Is there a gap in a qubit chain with the moves 001 ↔ 101, 010 ↔ 011 ↔ 110 and 100 ↔ 111?

Each site of an infinite chain has the states |0⟩, |1⟩, and H = Σhᵢ, where hᵢ acts on 3 consecutive sites as P₁ + P₂ + P₃, with orthogonal projectors on
P₁: 3|001⟩ − |101⟩
P₂: 3|010⟩ − 2|011⟩ + |110⟩
P₃: 3|100⟩ − |111⟩
Bound Δ, the infimum of the positive spectrum over all finite defects and domain walls between zero-energy states.

All bounds are rounded outwards (lower ones down, upper ones up). The percentage width comes from the printed bounds, as does the percentage after “at least”, which is rounded down.

Up to period 3, the repeating pattern on which no term acts is 0.

Upper bounds. H maps a finite defect in such patterns only to other shapes and positions of it, and any positive level among these is at least Δ (z is the Bloch phase per step, tried at ±1). A search of hundreds of defects for low levels gave this example:
- …000 10101011 000… reaches more than 1000 shapes. Keeping 3, 10, 40, 200, 1000 of them, always adding the narrowest neighbour (widths up to 8, 8, 8, 9, 11), and minimizing ⟨H²⟩/⟨H⟩, which ignores zero modes, gives Δ ≤ 3.01, 1.54, 1.34, 1.25, 1.21, the last at z = −1.

On 4 sites, h₁+h₂ splits the strings on which it acts into connected classes:
the 15 strings connected to 0001: eigenvalues 0 (×3), 0.00720, 0.0898, 0.203, 0.750, …

On 5 sites, h₁+h₂+h₃ has these classes:
the 31 strings connected to 00001: eigenvalues 0.00294, 0.0118, 0.0140, 0.0712, …

Lower bounds. Let εₘ be the least nonzero level of m consecutive terms with open ends. Terms more than 2 apart commute, so their products are ≥ 0, and ‖h‖ ≤ 1. Squaring the block and adding its translates, as Knabe did, then gives Δ ≥ (mεₘ − 2²)/(m − 2), which no length below makes positive. More flexibly, a semidefinite program makes Σᵢⱼhᵢhⱼ/(m − |i − j|) − γΣhᵢ/m + Y⊗1 − 1⊗Y ≥ 0 on the block, where Y acts on the excited states of m − 1 terms, within each class of strings that they connect. Over all translates Y cancels and only distant products are missing, so H² ≥ γH and Δ ≥ γ.
m | largest matrix | εₘ ≥ | in the class of | unknowns in Y | γ | seconds
3 | 31 | 0.00293 | 00001 | 78 | fails (≈ −0.57) | 0.02
4 | 63 | 0.00849 | 000001 | 496 | fails (≈ −0.0048) | 0.1
5 | 127 | 0.0150 | 0000001 | 2016 | 0.0446 | 2
6 | 255 | 0.0214 | 00000001 | 8128 | 0.0638 | 59

What mattered at m = 5. Each version of that inequality is limited by a worst block state (uncertified), whose products at distance 0, 1, … add up to about the best γ, in units of its energy. With Y = 0 it has 26, 10, 36, 16, 12% of its energy on successive terms, whereas Y forces equal shares.
version | % of its energy in the leading parts of h | products by distance | γ
Y = 0 | P₃: 41, P₁: 41, P₂: 18 | 1.000, −0.234, −1.284, 0.027, 0.015 | none
no products beyond distance 2 | P₂: 41, P₃: 32, P₁: 27 | 1.000, −0.335, −0.731 | none
full | P₃: 37, P₁: 34, P₂: 29 | 1.0000, −0.4617, −0.5571, 0.0440, 0.0195 | 0.0446

So 0.0638 ≤ Δ ≤ 1.21, a width of 95% of the upper bound. The level ε₆ ≤ 0.0215, with 6, 7, 20, 26, 27, 14% of its energy on successive terms, lies at least 66% below Δ: the ends put it inside the bulk gap.